Energy bounds for the spin-½ XXZ chain with bronze-mean bonds

An infinite chain has spins Sₙ of length ½ (ħ = 1). A bond of type A adds SˣₙSˣₙ₊₁ + SʸₙSʸₙ₊₁ + 0.5 SᶻₙSᶻₙ₊₁ to H, and one of type B adds 0.5 (SˣₙSˣₙ₊₁ + SʸₙSʸₙ₊₁) + 0.25 SᶻₙSᶻₙ₊₁. The letters are those of the infinite word that A → AAAB, B → A generates. Bound the ground-state energy per site, e.

Bounds are rounded outwards (lower ones down, upper ones up). Gaps come from the printed bounds.

The word begins AAABAAABAAABAAAABAAABAAA. The letter counts transform by [[3, 1], [1, 0]], with leading eigenvalue (3 + √13)/2, so A and B have frequencies (1 + √13)/6 and (5 − √13)/6. Counting longer words in the substituted ones gives theirs likewise. Share each term equally among the windows of three spins that hold it. H is the sum of the windows' operators, so e is at least the mean of their lowest levels.

bonds | frequency | operator | lowest level
AA | (−2 + √13)/3 | 0.5 (Sˣ₁Sˣ₂ + Sʸ₁Sʸ₂) + 0.25 Sᶻ₁Sᶻ₂ + 0.5 (Sˣ₂Sˣ₃ + Sʸ₂Sʸ₃) + 0.25 Sᶻ₂Sᶻ₃ | −(1 + √33)/16 ≈ −0.4215
AB | (5 − √13)/6 | 0.5 (Sˣ₁Sˣ₂ + Sʸ₁Sʸ₂) + 0.25 Sᶻ₁Sᶻ₂ + 0.25 (Sˣ₂Sˣ₃ + Sʸ₂Sʸ₃) + 0.125 Sᶻ₂Sᶻ₃ | −0.3390
BA | (5 − √13)/6 | 0.25 (Sˣ₁Sˣ₂ + Sʸ₁Sʸ₂) + 0.125 Sᶻ₁Sᶻ₂ + 0.5 (Sˣ₂Sˣ₃ + Sʸ₂Sʸ₃) + 0.25 Sᶻ₂Sᶻ₃ | −0.3390

So e ≥ −0.3832.

On four spins equal shares give −0.4034. Shares may depend on the word, if they still add up along the chain. These optimized and rounded ones do better:

bonds | frequency | operator | lowest level
AAA | (−3 + √13)/2 | 0.3 (Sˣ₁Sˣ₂ + Sʸ₁Sʸ₂) + 0.1 Sᶻ₁Sᶻ₂ + 0.4 (Sˣ₂Sˣ₃ + Sʸ₂Sʸ₃) + 0.3 Sᶻ₂Sᶻ₃ + 0.3 (Sˣ₃Sˣ₄ + Sʸ₃Sʸ₄) + 0.1 Sᶻ₃Sᶻ₄ | −0.425
AAB | (5 − √13)/6 | 0.3 (Sˣ₁Sˣ₂ + Sʸ₁Sʸ₂) + 0.1 Sᶻ₁Sᶻ₂ + 0.5 (Sˣ₂Sˣ₃ + Sʸ₂Sʸ₃) + 0.3 Sᶻ₂Sᶻ₃ + 0.1 (Sˣ₃Sˣ₄ + Sʸ₃Sʸ₄) + 0.05 Sᶻ₃Sᶻ₄ | −0.3862
ABA | (5 − √13)/6 | 0.2 (Sˣ₁Sˣ₂ + Sʸ₁Sʸ₂) + 0.1 Sᶻ₁Sᶻ₂ + 0.3 (Sˣ₂Sˣ₃ + Sʸ₂Sʸ₃) + 0.2 Sᶻ₂Sᶻ₃ + 0.2 (Sˣ₃Sˣ₄ + Sʸ₃Sʸ₄) + 0.1 Sᶻ₃Sᶻ₄ | −(1 + √26)/20 ≈ −0.3050
BAA | (5 − √13)/6 | 0.1 (Sˣ₁Sˣ₂ + Sʸ₁Sʸ₂) + 0.5 (Sˣ₂Sˣ₃ + Sʸ₂Sʸ₃) + 0.3 Sᶻ₂Sᶻ₃ + 0.3 (Sˣ₃Sˣ₄ + Sʸ₃Sʸ₄) + 0.1 Sᶻ₃Sᶻ₄ | −0.3814

So e ≥ −0.3780.

On five spins equal shares give −0.3692. These optimized and rounded ones do better:

bonds | frequency | operator | lowest level
AAAA | (−7 + 2√13)/3 | 0.2 (Sˣ₁Sˣ₂ + Sʸ₁Sʸ₂) + 0.14 Sᶻ₁Sᶻ₂ + 0.3 (Sˣ₂Sˣ₃ + Sʸ₂Sʸ₃) + 0.1 Sᶻ₂Sᶻ₃ + 0.3 (Sˣ₃Sˣ₄ + Sʸ₃Sʸ₄) + 0.12 Sᶻ₃Sᶻ₄ + 0.2 (Sˣ₄Sˣ₅ + Sʸ₄Sʸ₅) + 0.14 Sᶻ₄Sᶻ₅ | −0.3990
AAAB | (5 − √13)/6 | 0.2 (Sˣ₁Sˣ₂ + Sʸ₁Sʸ₂) + 0.14 Sᶻ₁Sᶻ₂ + 0.5 (Sˣ₂Sˣ₃ + Sʸ₂Sʸ₃) + 0.24 Sᶻ₂Sᶻ₃ + 0.78 (Sˣ₃Sˣ₄ + Sʸ₃Sʸ₄) + 0.34 Sᶻ₃Sᶻ₄ + 0.24 (Sˣ₄Sˣ₅ + Sʸ₄Sʸ₅) + 0.11 Sᶻ₄Sᶻ₅ | −0.6915
AABA | (5 − √13)/6 | 0.02 (Sˣ₂Sˣ₃ + Sʸ₂Sʸ₃) + 0.02 Sᶻ₂Sᶻ₃ + 0.02 (Sˣ₃Sˣ₄ + Sʸ₃Sʸ₄) + 0.02 Sᶻ₃Sᶻ₄ | −0.02
ABAA | (5 − √13)/6 | 0.02 (Sˣ₃Sˣ₄ + Sʸ₃Sʸ₄) + 0.02 Sᶻ₃Sᶻ₄ | −0.015
BAAA | (5 − √13)/6 | 0.24 (Sˣ₁Sˣ₂ + Sʸ₁Sʸ₂) + 0.12 Sᶻ₁Sᶻ₂ + 0.78 (Sˣ₂Sˣ₃ + Sʸ₂Sʸ₃) + 0.34 Sᶻ₂Sᶻ₃ + 0.5 (Sˣ₃Sˣ₄ + Sʸ₃Sʸ₄) + 0.26 Sᶻ₃Sᶻ₄ + 0.2 (Sˣ₄Sˣ₅ + Sʸ₄Sʸ₅) + 0.14 Sᶻ₄Sᶻ₅ | −0.6939

So e ≥ −0.3582.

From above, cut the chain into blocks in symmetrized ground states, so that cut bonds average to zero. For example, open blocks have ground energies −0.625 for A, −0.313 for B, −1.356 for AAA, −1.082 for AAB and −1.275 for ABA. Optimized cuts give e ≤ −0.290 for blocks of up to 2 spins, −0.323 for 4, −0.334 for 6, −0.336 for 8, −0.338 for 10, −0.338 for 12 and −0.339 for 14. With up to six, the main blocks are AAA (65% of the spins) and AAAA (35%). After 6 substitutions A and B become blocks of 1549 and 469 spins that tile the chain with the frequencies of A and B. On them, matrix-product states of bond dimension 16 have energies of at most −531.12 and −160.84, so the mean energy over the mean length gives e ≤ −0.3428.

In the optimized lower bounds below, each window may pass to the next any operator on their common spins, which can beat the shares printed above. A gap is the distance to −0.3428, as a fraction of |e| ≈ 0.3428.

spins | words | equal shares | gap | optimized | gap | time
3 | 3 | −0.3832 | 12% | −0.3832 | 12% | 0.09 s
4 | 4 | −0.4034 | 18% | −0.378 | 10% | 0.2 s
5 | 5 | −0.3692 | 7.7% | −0.357 | 4.1% | 0.2 s
6 | 6 | −0.377 | 10% | −0.356 | 3.9% | 0.8 s
7 | 7 | −0.363 | 5.9% | −0.3502 | 2.2% | 8 s

Hence −0.3502 ≤ e ≤ −0.3428. The lower bound comes from the optimized windows of seven spins in this table, by a separate certificate that is not printed.